Moment bounds for a linear trimer of face-sharing t₂g ions with five electrons

The cluster has nine orbitals and five electrons, with model parameters in eV:
- ions A and C: orbitals a, e and e′ at ε = 0, with a raised by 1; U = 4, J = 0.8
- ion B: orbitals a, e and e′ at ε = −2, with a raised by 1; U = 4, J = 0.8
Each atom has Σ εᵢnᵢ + U Σ nᵢ↑nᵢ↓, plus Kanamori's (U − 5J/2)nᵢnⱼ − 2J Sᵢ·Sⱼ + J(c†ᵢ↑c†ᵢ↓cⱼ↓cⱼ↑ + h.c.) for each pair of its orbitals. The hopping −t Σσ (c†ᵢσ cⱼσ + h.c.) has t = 0.8 for A(a)–B(a) and B(a)–C(a); t = −0.2 for A(e)–B(e), A(e′)–B(e′), B(e)–C(e) and B(e′)–C(e′).

E(S) is this finite model's lowest energy with total spin S, measured from −0.8 eV, the rounded minimum without hopping. Do high-degree operators on single atoms or bilinears between atoms give the better lower bound?

Bounds are rounded outwards (lower ones down, upper ones up). Gaps and percentages come from the printed numbers.

Writing n(s) for n electrons with spin s, the interacting atoms have these lowest energies at and near their fillings:
- A and C: 0(0) at 0; 1(1/2) at 0; 2(0) at 3.2; 2(1) at 1.6; 3(1/2) at 7.719; 3(3/2) at 5.8
- B: 1(1/2) at −2; 2(0) at −0.8; 2(1) at −2.4; 3(1/2) at 1.719; 3(3/2) at −0.2

Without hopping, a lowest state has 1(1/2) on A, 2(1) on B and 2(1) on C, at −2.4 + 1.6. With it, numerical eigenvectors give E(1/2) ≤ −0.2246, E(3/2) ≤ −0.3592 and E(5/2) ≤ −0.4295. For certified lower bounds we minimize ⟨H⟩ over symmetric moments that make ⟨X†Y⟩ positive semidefinite for X and Y in one list for the whole cluster, in a state annihilated by Σnᵢ − 5, by the total Sᶻ − S and S⁺, and by operators that lead to an impossible sector. The list always has 1, c, c† and the bilinears within each atom.

One route adds the bilinears between atoms, which gives the D, Q and G conditions. The other makes each interacting atom's density matrix positive, and adds the spin-½ parts of its cubic operators c†cc and quintic ones c†c†ccc, with adjoints, in which just one orbital, a hopping one, appears an odd number of times. For example, with A's orbitals numbered in order, the commutator of c₁↑ with that atom's energy is c₁↑ + 4n₁↓c₁↑ + 1.6n₂↑c₁↑ + 2.4n₂↓c₁↑ − 0.8S⁻₂c₁↓ + 0.8c†₁↓c₂↓c₂↑ + 1.6n₃↑c₁↑ + 2.4n₃↓c₁↑ − 0.8S⁻₃c₁↓ + 0.8c†₁↓c₃↓c₃↑. Sets that were too large or didn't converge for S = 5/2 are left out.

constraints | moments for each S | seconds | E(1/2) ≥ | E(3/2) ≥ | E(5/2) ≥ | gap/|E(5/2)|
atomic density matrices | 227, 227, 227 | 0.5 | −1.501 | −1.127 | −0.642 | 49%
those + cubic | 529, 529, 529 | 2.0 | −0.808 | −0.729 | −0.4648 | 8.2%
those + cubic + quintic | 3567, 3567, 3567 | 351 | −0.681 | −0.630 | −0.4514 | 5.1%
DQG | 391, 391, 391 | 1.7 | −0.609 | −0.568 | −0.4427 | 3.1%
DQG + atomic density matrices | 467, 467, 467 | 2.6 | −0.452 | −0.4433 | −0.4405 | 2.6%

For the sextet, which hopping takes down to −0.430 eV, the atomic route leaves 1.7 times the gap that DQG does. The trial states put the quartet 70.3 meV above the sextet, but the best bracket on E(3/2) is 84.1 meV wide, so the table doesn't prove that order. These are some uncertified optimal moments for S = 5/2, each rounded on its own, where a hop is Σσ (c†c + h.c.).

mean of | first row | with cubic | DQG | last row | trial state, symmetrized
electrons in A(a) | 0.206 | 0.177 | 0.196 | 0.195 | 0.193
electrons in A(e) | 0.606 | 0.549 | 0.528 | 0.525 | 0.521
electrons in B(a) | 0.587 | 0.583 | 0.607 | 0.613 | 0.614
electrons in B(e) | 0.789 | 0.933 | 0.945 | 0.948 | 0.959
spin squared on A | 1.272 | 1.095 | 1.062 | 1.057 | 1.045
spin squared on B | 2.288 | 2.793 | 2.878 | 2.901 | 2.938
hop A(a)–B(a) | 0.696 | 0.634 | 0.665 | 0.675 | 0.680
hop A(e)–B(e) | −0.577 | −0.289 | −0.239 | −0.237 | −0.206
spin product of A and B | 0.750 | 0.746 | 0.746 | 0.745 | 0.746

Scaling every hopping changes the comparison as follows, leaving out rows with a trial energy above −0.005 eV.

S | factor | E(S) ≤ | with cubic | gap | DQG | gap
1/2 | 0.25 | −0.0077 | −0.0125 | 62% | −0.410 | 5225%
1/2 | 0.5 | −0.0309 | −0.0676 | 119% | −0.437 | 1314%
1/2 | 2 | −1.7208 | −2.788 | 62% | −2.110 | 23%
1/2 | 4 | −7.1797 | −7.998 | 11% | −7.384 | 2.8%
3/2 | 0.25 | −0.0053 | −0.0110 | 108% | −0.405 | 7542%
3/2 | 0.5 | −0.0213 | −0.0594 | 179% | −0.418 | 1862%
3/2 | 2 | −1.6940 | −2.534 | 50% | −1.925 | 14%
3/2 | 4 | −6.8036 | −7.199 | 5.8% | −6.8852 | 1.2%
5/2 | 0.5 | −0.0099 | −0.0211 | 113% | −0.152 | 1435%
5/2 | 2 | −1.7507 | −1.7944 | 2.5% | −1.7690 | 1.0%
5/2 | 4 | −4.7009 | −4.7752 | 1.6% | −4.7133 | 0.26%